Making a bootstrap see the offset charge of a Cooper-pair box with Josephson energy −0.5 cos φ

An island has H = 4(n − g)² + V in units of e²/2C, with V = −0.5 cos φ and offset charge g = 0.5. The phase has period 2π, and n = −i d/dφ counts Cooper pairs, with no cut-off. Bound the ground energy E₀.

Bounds, including those on the charging energy, ε and the shift, are rounded outwards (lower ones down, upper ones up). Gaps and percentages come from the printed numbers.

The charging energy is 4n² − 4n + 1. With u = exp(iφ), n − g has the same commutators as n, so squares alone can't prove more than the ground energy at g = 0. But charges are integers, which makes P = n(n − 1) nonnegative.

Subtracting
  3.6n(n − 1)
leaves the charging energy 0.4n² − 0.4n + 1, which is at least 0.9 for all real n. Its offset can only raise the energy, so E₀ ≥ 0.9 + min ε, where ε is the local energy of any exp F under 0.4n² + V. Take
  F = 0.66 cos φ
  ∂F = −0.66 sin φ
  ε = −0.08712 − 0.236 cos φ + 0.08712 cos 2φ
A sum of squares proves ε ≥ −0.255, so E₀ ≥ 0.645. On the charge states −1, 0, 1, 2,
  H = [9, −0.25, 0, 0; −0.25, 1, −0.25, 0; 0, −0.25, 1, −0.25; 0, 0, −0.25, 9],
and the vector (0.03, 1, 1, 0.03) gives E₀ ≤ 0.74244.

Level L imposes ⟨O†O⟩ ≥ 0 on products of up to L of V's exponentials, or up to L − 1 and one charge, and ⟨O†PO⟩ ≥ 0 on products of up to L − 1. The duals are checked exactly. The gap is the distance to the best upper bound, relative to the shift E₀(g) − E₀(0) ≈ 0.773.

L | free moments | lower bound without P | with P | gap | seconds
1 | 5 | −0.060 | 0.646 | 0.12 | 0.01
2 | 11 | −0.03115 | 0.742335 | 1.2×10⁻⁴ | 0.02
3 | 17 | −0.03103970 | 0.74242875 | 1.0×10⁻⁷ | 0.02

A trial state with |n| ≤ 30 gives E₀ ≤ 0.74242883. At g = 0, the last bound without P and a similar trial state put E₀(0) in [−0.03103970, −0.03103939], so the shift lies in [0.77346814, 0.77346853].

kept at level 2 (selected cases) | lower bound | part of the full gain
no P | −0.0312 | 0%
only ⟨P⟩ ≥ 0 | 0.6813 | 92.1%
everything | 0.7423 | 100%

The last optimum without P has ⟨n⟩ = g and ⟨n(n − 1)⟩ = −0.24, which no integer charge allows.

As the offset varies:

g | E₀, from level 2 and a trial state
0.1 | [0.00753, 0.00770]
0.2 | [0.12295, 0.12321]
0.3 | [0.31179, 0.31225]
0.4 | [0.55934, 0.55988]